Eight particles with anharmonic springs in two dimensions: the lowest level of each permutation symmetry

Eight particles of equal mass move in the two-dimensional continuum at zero total momentum, with H = Σpᵢ²/2m + Σv(rᵢⱼ) over 28 pairs and v(r) = r² + 0.1 r⁴. Units are ħ = m = 1. Functions of their positions are sorted by Young diagrams, from the symmetric [8] to the antisymmetric [1,1,1,1,1,1,1,1]. Bound the bottom E of the spectrum for each diagram with at most four rows. Which orderings follow?

Bounds and ranges are rounded outwards (lower ends down, upper ends up). Gaps come from the printed numbers.

Pairs. At zero total momentum H is the sum over pairs of ap² + v with a = 2/8 (Hall–Post), so an even pair is above that operator's lowest even level, and an odd pair above its lowest odd one. These are at least 1.045 and 2.131. On average, even pairs outnumber odd ones by the diagram's content, Σ(column − row).
Stars. H is also half the sum, over each choice of a central particle, of the others moving independently around it in ap² + v with a = 1/7 (Lévy-Leblond). They must fill its levels as if each column of the diagram were one kind of fermion. Let Fₙ be the sum of the lowest n states; labels such as 1p count the levels within a partial wave. A column of length n then contributes [(8 − n)Fₙ + nFₙ₋₁]/2. The lowest states are at or above 0.782 (1s), 1.589 (1p ×2) and 2.418 (1d ×2).
diagram | content | even, odd pairs | pairs: E ≥
[8] | 28 | 28, 0 | 29.26
[7,1] | 20 | 24, 4 | 33.60
[6,2] | 14 | 21, 7 | 36.86
[6,1,1] | 12 | 20, 8 | 37.94
[5,3] | 10 | 19, 9 | 39.03
[5,2,1] | 7 | 17.5, 10.5 | 40.66
[5,1,1,1] | 4 | 16, 12 | 42.29
[4,4] | 8 | 18, 10 | 40.12
[4,3,1] | 4 | 16, 12 | 42.29
[4,2,2] | 2 | 15, 13 | 43.37
[4,2,1,1] | 0 | 14, 14 | 44.46
[3,3,2] | 0 | 14, 14 | 44.46
[3,3,1,1] | −2 | 13, 15 | 45.55
[3,2,2,1] | −4 | 12, 16 | 46.63
[2,2,2,2] | −8 | 10, 18 | 48.80
Stars beat pairs for none of these; for [2,2,2,2] they give 4 F₄ + 4 F₃ ≥ 41.35.

Upper bounds come from one determinant for each column, a product that has exactly that symmetry because the columns fill nested sets of oscillator orbitals, the lowest being exp(−r²/2s), filled in the order x, y, xx, xy, …. With Q quanta, their internal kinetic energy is (Q + 7)/2s, and their potential energy is a sum of Talmi integrals Iₖ, the means of v in the densities r²ᵏ exp(−r²/2s). As v is convex in r², any tangent α + λr² lies below it, and that solvable problem bounds E from the same side (envelope theory). The gap to the best lower bound is relative to the trial state's kinetic energy.
diagram | Q | ⟨V⟩ | s | E ≤ | envelope: E ≥ | gap
[8] | 0 | 28I₀ | 0.23 | 29.29 | 28.66 | 0.20%
[7,1] | 1 | 24I₀ + 4I₁ | 0.228 | 33.64 | 32.86 | 0.23%
[6,2] | 2 | (83/4)I₀ + (13/2)I₁ + (3/4)I₂ | 0.226 | 38.02 | 37.09 | 4.7%
[6,1,1] | 2 | 20I₀ + 8I₁ | 0.226 | 37.99 | 37.09 | 0.25%
[5,3] | 3 | (73/4)I₀ + (15/2)I₁ + (9/4)I₂ | 0.224 | 42.42 | 41.33 | 4.9%
[5,2,1] | 3 | 17I₀ + 10I₁ + I₂ | 0.225 | 42.37 | 41.33 | 4.7%
[5,1,1,1] | 4 | (31/2)I₀ + (45/4)I₁ − I₂ + (9/4)I₃ | 0.222 | 46.91 | 45.61 | 5.2%
[4,4] | 4 | (33/2)I₀ + 7I₁ + (9/2)I₂ | 0.223 | 46.86 | 45.61 | 5.1%
[4,3,1] | 4 | (59/4)I₀ + (21/2)I₁ + (11/4)I₂ | 0.223 | 46.79 | 45.61 | 4.8%
[4,2,2] | 4 | 14I₀ + 12I₁ + 2I₂ | 0.223 | 46.76 | 45.61 | 4.7%
[4,2,1,1] | 5 | (209/16)I₀ + (209/16)I₁ − (21/16)I₂ + (51/16)I₃ | 0.221 | 51.35 | 49.90 | 5.3%
[3,3,2] | 5 | 12I₀ + 12I₁ + 4I₂ | 0.222 | 51.18 | 49.90 | 4.7%
[3,3,1,1] | 6 | (91/8)I₀ + (107/8)I₁ − (7/8)I₂ + (33/8)I₃ | 0.22 | 55.82 | 54.22 | 5.4%
[3,2,2,1] | 6 | (83/8)I₀ + (117/8)I₁ − (3/8)I₂ + (27/8)I₃ | 0.22 | 55.75 | 54.22 | 5.2%
[2,2,2,2] | 8 | (489/64)I₀ + (255/16)I₁ − (37/32)I₂ + (63/16)I₃ + (105/64)I₄ | 0.217 | 64.85 | 62.92 | 5.6%

What follows. The bounds order 95 of the 105 pairs of diagrams, through chains of these steps: [8] is below [7,1]; [7,1] is below [6,2] and [6,1,1]; [6,2] and [6,1,1] are below [5,3] and [5,2,1]; [5,3] and [5,2,1] are below [5,1,1,1], [4,4], [4,3,1] and [4,2,2]; [5,1,1,1], [4,4], [4,3,1] and [4,2,2] are below [4,2,1,1] and [3,3,2]; [4,2,1,1] and [3,3,2] are below [3,3,1,1] and [3,2,2,1]; and more. Among them are [6,1,1] < [5,3], [6,1,1] < [4,4] and [5,2,1] < [4,4], where neither diagram comes from the other by moving boxes downwards. The step from [8] to [7,1] costs between 4.310 and 4.380.